Bounds on the addition energy of a nine-site piece of the square lattice in the Hubbard model

The sites, with one orbital each, lie on a square grid:

 1   2   3
 4       5   6
 7   8   9

The nine nearest-neighbour bonds are 1–2–3, 5–6, 7–8–9, 1–4, 3–5, 4–7 and 5–9. The Hamiltonian is H = −t Σ hᵢⱼ + U Σ nᵢ↑nᵢ↓, where hᵢⱼ = Σσ (c†ᵢσ cⱼσ + h.c.) hops along a bond. Here t = 1 and U = 6, so energies are in units of t.

E(N) is the lowest energy of this finite lattice model with N electrons and any spin. We bound Δ = E(6) + E(4) − 2E(5).

Bounds are rounded outwards (lower ones down, upper ones up). Differences and percentages come from the printed numbers.

The one-electron levels are ±2.084, ±1.572, ±1.414, ±0.432 and 0, so five free electrons leave an open shell, with one in the orbital at −1.414. Site by site, the frontier orbital is (0.35, 0.50, 0.35, 0, 0, 0, −0.35, −0.50, −0.35) at −1.414.

energy | N = 4 | N = 5 | N = 6 | second difference
free electrons | −7.312 | −8.726 | −10.140 | 0.000
least interaction energy | 0 | 0 | 0 | 0
best determinant found (upper bounds) | −5.645 | −5.667 | −5.356 | 0.333
Lanczos vector (upper bounds) | −6.172 | −6.707 | −6.857 | 0.385

The Lanczos vectors have spins 1, 1/2 and 0. To prove Δ > 0, lower bounds on E(4) and E(6) must add up to more than 2×(−6.707) = −13.414. For each N we minimize ⟨H⟩ over moments for which ⟨A†B⟩ is a positive semidefinite matrix and ⟨A†(Σnᵢ − N)⟩ = 0, averaging over the symmetry (1↔7, 2↔8, 3↔9), and verify the dual solution in interval arithmetic. For N = 5 every multiplet has a member with total Sᶻ = ½, so that is fixed too. Rung 0 draws A and B from 1, cᵢσ, nᵢ, nᵢ↑nᵢ↓, cᵢ↑cᵢ↓ and the spins Sᵢ, and each later rung adds a family, all together with adjoints, spin-rotated images and i ↔ j.

rung | added | most moments | seconds | E(4) ≥ | E(5) ≥ | E(6) ≥ | Δ ≥ | Δ ≤
0 | – | 282 | 0.1 | −7.312 | −8.726 | −10.141 | −4.039 | 4.423
1 | nᵢ↓cᵢ↑ on the 9 sites | 402 | 0.2 | −6.990 | −7.770 | −8.023 | −1.599 | 2.511
2 | Sᶻᵢcⱼ↑ + S⁻ᵢcⱼ↓ on the 9 bonds | 816 | 1 | −6.545 | −7.090 | −7.241 | −0.372 | 1.151
3 | Sᶻᵢcₖ↑ + S⁻ᵢcₖ↓ on the 10 pairs i, k two bonds apart | 1606 | 3.1 | −6.450 | −7.023 | −7.170 | −0.206 | 1.017
4 | Sᶻᵢ(nⱼ↓ − ½)cⱼ↑ + S⁻ᵢ(nⱼ↑ − ½)cⱼ↓ on the 9 bonds | 2452 | 9.3 | −6.373 | −6.920 | −7.085 | −0.044 | 0.811
5 | nᵢcⱼ↑ on the 9 bonds | 3545 | 24 | −6.354 | −6.880 | −7.017 | 0.043 | 0.731
6 | c†ᵢσ cⱼσ′ and cᵢσ cⱼσ′ on the 9 bonds | 4025 | 39 | −6.342 | −6.871 | −7.010 | 0.062 | 0.713

Rung 5 is the first to prove Δ > 0. By the last, five electrons are favoured over both 4 and 6 for every chemical potential between −6.707 + 6.342 = −0.365 and −7.010 + 6.707 = −0.303. The last brackets on the three energies are 0.170, 0.164 and 0.153 wide, which makes that on Δ 0.651 wide, or 169% of the trial states' |Δ|.

Rung 4 gives these bounds when it is told less about the sector.

rung 4 with | E(4) ≥ | E(5) ≥ | E(6) ≥ | Δ ≥ | Δ ≤
no condition on Sᶻ | −6.373 | −6.956 | −7.085 | −0.044 | 0.883
only ⟨Σnᵢ⟩ = N | −6.373 | −6.956 | −7.085 | −0.044 | 0.883

These are some of the last rung's uncertified moments, with the symmetry-averaged trial states' in brackets.

moment | N = 4 | N = 5 | N = 6
⟨n₁⟩ | 0.458 (0.449) | 0.570 (0.570) | 0.680 (0.684)
⟨n₂⟩ | 0.468 (0.467) | 0.554 (0.537) | 0.681 (0.690)
⟨n₃⟩ | 0.445 (0.450) | 0.553 (0.538) | 0.657 (0.653)
⟨n₄⟩ | 0.458 (0.443) | 0.577 (0.597) | 0.670 (0.664)
⟨n₅⟩ | 0.547 (0.558) | 0.627 (0.645) | 0.681 (0.687)
⟨n₆⟩ | 0.253 (0.265) | 0.442 (0.469) | 0.611 (0.595)
Σ⟨nᵢ↑nᵢ↓⟩ | 0.055 (0.064) | 0.121 (0.135) | 0.218 (0.234)

Around other electron numbers, rung 4 gives:

N | E(N) ≥ | E(N) ≤ | Δ ≥ | trial Δ | Δ ≤
2 | −3.949 | −3.929 | – | – | –
3 | −5.319 | −5.172 | 0.022 | 0.243 | 0.537
4 | −6.373 | −6.172 | 0.105 | 0.465 | 0.867
5 | −6.920 | −6.707 | −0.044 | 0.385 | 0.811
6 | −7.085 | −6.857 | 0.209 | 0.700 | 1.156
7 | −6.585 | −6.307 | −0.010 | 0.649 | 1.205
8 | −5.539 | −5.108 | −0.233 | 0.182 | 1.044
9 | −3.864 | −3.727 | – | – | –